Anticommuting sets for an Ising–XXZ model on a tree of seven sites

Each site has a spin ½ with Pauli matrices X, Y, Z, and a string is a product of these. Enclose the lowest eigenvalue E₀ of
  (a) H = −3Z₁Z₂ − 3Z₂Z₃ − 2Z₃Z₄ − 3Z₃Z₅ + 3Z₅Z₆ + 3Z₅Z₇ + 3X₁X₂ + 3Y₁Y₂ + 2X₃X₅ + 2Y₃Y₅
  (b) H = 2Z₁Z₂ + Z₂Z₃ + Z₃Z₄ + Z₃Z₅ + Z₅Z₆ + Z₅Z₇ + 2X₅X₆ + 2Y₅Y₆ + 2X₃X₄ + 2Y₃Y₄
  (c) H = 4Z₁Z₂ + 2Z₂Z₃ + 2Z₃Z₄ + 4Z₃Z₅ + Z₅Z₆ + Z₅Z₇ + 4X₁X₂ + 4Y₁Y₂ + X₃X₅ + Y₃Y₅

Bounds are rounded outwards (lower ones down, upper ones up). Percentages come from the rounded numbers as printed.

(a) Giving each term its own lowest eigenvalue, E₀ ≥ −27. These terms anticommute:
  Z₂Z₃ with X₁X₂, Y₁Y₂, X₃X₅, Y₃Y₅
  Z₃Z₄ with X₃X₅, Y₃Y₅
  Z₅Z₆ with X₃X₅, Y₃Y₅
  Z₅Z₇ with X₃X₅, Y₃Y₅
A sum Σ aP of mutually anticommuting strings squares to Σ a², so it is at least −√(Σ a²). Splitting the terms into such groups,
  3Y₁Y₂ − 3Z₂Z₃ ≥ −√(9 + 9) = −3√2
  2X₃X₅ + 3Z₅Z₆ ≥ −√(4 + 9) = −√13
  2Y₃Y₅ + 3Z₅Z₇ ≥ −√(4 + 9) = −√13
  3X₁X₂ − 3Z₁Z₂ − 2Z₃Z₄ − 3Z₃Z₅ ≥ −11 (term by term)
and E₀ ≥ −11 − 3√2 − 2√13 ≥ −22.4538.

Putting a = ⟨P⟩ gives Σ⟨P⟩² ≤ 1 on any such set. These inequalities can be added with weights, even where the sets overlap. The weighted sets
  3 × {Z₁Z₂}
  3 × {Z₂Z₃, X₁X₂}
  3 × {Z₂Z₃, Y₁Y₂}
  2 × {Z₃Z₄, X₃X₅}
  3 × {Z₃Z₅}
  3 × {Z₅Z₆, Y₃Y₅}
  2 × {Z₅Z₇, X₃X₅}
  1 × {Z₅Z₇, Y₃Y₅}
add up to 3⟨Z₁Z₂⟩² + 6⟨Z₂Z₃⟩² + 2⟨Z₃Z₄⟩² + 3⟨Z₃Z₅⟩² + 3⟨Z₅Z₆⟩² + 3⟨Z₅Z₇⟩² + 3⟨X₁X₂⟩² + 3⟨Y₁Y₂⟩² + 4⟨X₃X₅⟩² + 4⟨Y₃Y₅⟩² ≤ 20. By Cauchy–Schwarz, with each squared coupling divided by its coefficient in that sum,
  ⟨H⟩² ≤ 20·(9/3 + 9/6 + 4/2 + 9/3 + 9/3 + 9/3 + 9/3 + 9/3 + 4/4 + 4/4) = 470,
so E₀ ≥ −√470 ≥ −21.6795.

For an upper bound, take the uniform mixture with Z₁Z₂ = Z₂Z₃ = Z₃Z₄ = Z₃Z₅ = 1, Z₅Z₆ = Z₅Z₇ = −1. Only products of the fixed strings have nonzero means, so ⟨X₁X₂⟩ = ⟨Y₁Y₂⟩ = ⟨X₃X₅⟩ = ⟨Y₃Y₅⟩ = 0. This gives ⟨H⟩ = −3 − 3 − 2 − 3 + 3·(−1) + 3·(−1) = −17.

Hence −21.6795 ≤ E₀ ≤ −17, a gap of 28% of the trial energy's depth below the spectrum's mean (at 0). Numerically (uncertified) E₀ ≈ −17.0000, so the lower bound has all of the slack.

(b) Term by term, E₀ ≥ −15. These terms anticommute:
  Z₂Z₃ with X₃X₄, Y₃Y₄
  Z₃Z₅ with X₅X₆, Y₅Y₆, X₃X₄, Y₃Y₄
  Z₅Z₇ with X₅X₆, Y₅Y₆
Grouping the terms,
  Z₂Z₃ + 2X₃X₄ ≥ −√(1 + 4) = −√5
  Z₃Z₅ + 2X₅X₆ ≥ −√(1 + 4) = −√5
  2Y₅Y₆ + Z₅Z₇ ≥ −√(4 + 1) = −√5
  2Z₁Z₂ + Z₃Z₄ + 2Y₃Y₄ + Z₅Z₆ ≥ −6 (term by term)
and E₀ ≥ −6 − 3√5 ≥ −12.7083.

The weighted sets
  4 × {Z₁Z₂}
  4 × {Z₂Z₃, X₃X₄}
  2 × {Z₃Z₄}
  1 × {Z₂Z₃, Y₃Y₄}
  3 × {Z₃Z₅, Y₃Y₄}
  3 × {Z₃Z₅, X₅X₆}
  2 × {Z₅Z₆}
  1 × {Z₅Z₇, X₅X₆}
  4 × {Z₅Z₇, Y₅Y₆}
add up to 4⟨Z₁Z₂⟩² + 5⟨Z₂Z₃⟩² + 2⟨Z₃Z₄⟩² + 6⟨Z₃Z₅⟩² + 2⟨Z₅Z₆⟩² + 5⟨Z₅Z₇⟩² + 4⟨X₅X₆⟩² + 4⟨Y₅Y₆⟩² + 4⟨X₃X₄⟩² + 4⟨Y₃Y₄⟩² ≤ 24. By Cauchy–Schwarz,
  ⟨H⟩² ≤ 24·(4/4 + 1/5 + 1/2 + 1/6 + 1/2 + 1/5 + 4/4 + 4/4 + 4/4 + 4/4) = 788/5,
so E₀ ≥ −12.5539.

For an upper bound, take these blocks side by side (unnormalized, with Z = 1 on ↑):
  |↓↑⟩ on sites 1 and 2, with ⟨Z₂⟩ = 1, ⟨Z₁Z₂⟩ = −1
  3|↑↓⟩ − 4|↓↑⟩ on sites 3 and 4, with ⟨Z₃⟩ = −7/25, ⟨X₃X₄⟩ = ⟨Y₃Y₄⟩ = −24/25, ⟨Z₃Z₄⟩ = −1
  4|↑↓↓⟩ − 3|↓↑↓⟩ on sites 5, 6 and 7, with ⟨Z₅⟩ = 7/25, ⟨X₅X₆⟩ = ⟨Y₅Y₆⟩ = −24/25, ⟨Z₅Z₆⟩ = −1, ⟨Z₅Z₇⟩ = −7/25
A term's mean is the product of its parts' means in the blocks. This gives ⟨H⟩ = 2·(−1) − 7/25 − 1 + (−7/25)·(7/25) − 1 − 7/25 + 2·(−24/25) + 2·(−24/25) + 2·(−24/25) + 2·(−24/25) = −12.3184.

Hence −12.5539 ≤ E₀ ≤ −12.3184, a gap of 1.9% of the trial energy's depth below the spectrum's mean (at 0). Numerically E₀ ≈ −12.3717, so the lower bound has 77% of the slack.

(c) Term by term, E₀ ≥ −24. These terms anticommute:
  Z₂Z₃ with X₁X₂, Y₁Y₂, X₃X₅, Y₃Y₅
  Z₃Z₄ with X₃X₅, Y₃Y₅
  Z₅Z₆ with X₃X₅, Y₃Y₅
  Z₅Z₇ with X₃X₅, Y₃Y₅
Grouping the terms,
  4Y₁Y₂ + 2Z₂Z₃ ≥ −√(16 + 4) = −2√5
  2Z₃Z₄ + X₃X₅ ≥ −√(4 + 1) = −√5
  Y₃Y₅ + Z₅Z₆ ≥ −√(1 + 1) = −√2
  4X₁X₂ + 4Z₁Z₂ + 4Z₃Z₅ + Z₅Z₇ ≥ −13 (term by term)
and E₀ ≥ −13 − √2 − 3√5 ≥ −21.1225.

The weighted sets
  4 × {Z₁Z₂}
  4 × {Z₂Z₃, X₁X₂}
  4 × {Z₂Z₃, Y₁Y₂}
  2 × {Z₃Z₄, X₃X₅}
  4 × {Z₃Z₅}
  1 × {Z₅Z₆, Y₃Y₅}
  1 × {Z₅Z₇, Y₃Y₅}
add up to 4⟨Z₁Z₂⟩² + 8⟨Z₂Z₃⟩² + 2⟨Z₃Z₄⟩² + 4⟨Z₃Z₅⟩² + ⟨Z₅Z₆⟩² + ⟨Z₅Z₇⟩² + 4⟨X₁X₂⟩² + 4⟨Y₁Y₂⟩² + 2⟨X₃X₅⟩² + 2⟨Y₃Y₅⟩² ≤ 20. By Cauchy–Schwarz,
  ⟨H⟩² ≤ 20·(16/4 + 4/8 + 4/2 + 16/4 + 1 + 1 + 16/4 + 16/4 + 1/2 + 1/2) = 430,
so E₀ ≥ −√430 ≥ −20.7365.

For an upper bound, start from the uniform mixture with X₁X₂ = Z₁Z₂ = Z₃Z₄ = Z₃Z₅ = Z₅Z₆ = Z₅Z₇ = −1. With c = cos θ and s = sin θ, U = exp(iθG/2) has U†PU = cP + i·sPG if P anticommutes with G. Apply U in turn for
  G = X₃Y₅Z₆, c₁ = 15/17, s₁ = −8/17
  G = X₁Y₂Z₃, c₂ = 40/41, s₂ = 9/41
Only products of the fixed strings have nonzero means in the starting state, so ⟨Z₁Z₂⟩ = ⟨Z₃Z₅⟩ = −1, ⟨Z₂Z₃⟩ = −s₂ = −9/41, ⟨Z₃Z₄⟩ = ⟨Z₅Z₆⟩ = ⟨Z₅Z₇⟩ = −c₁ = −15/17, ⟨X₁X₂⟩ = ⟨Y₁Y₂⟩ = −c₂ = −40/41, ⟨X₃X₅⟩ = ⟨Y₃Y₅⟩ = s₁c₂ = −320/697. This gives ⟨H⟩ = 4·(−1) + 2·(−9/41) + 2·(−15/17) + 4·(−1) − 15/17 − 15/17 + 4·(−40/41) + 4·(−40/41) − 320/697 − 320/697 ≤ −20.6915.

Hence −20.7365 ≤ E₀ ≤ −20.6915, a gap of 0.22% of the trial energy's depth below the spectrum's mean (at 0). Numerically E₀ ≈ −20.7012, so the lower bound has 78% of the slack.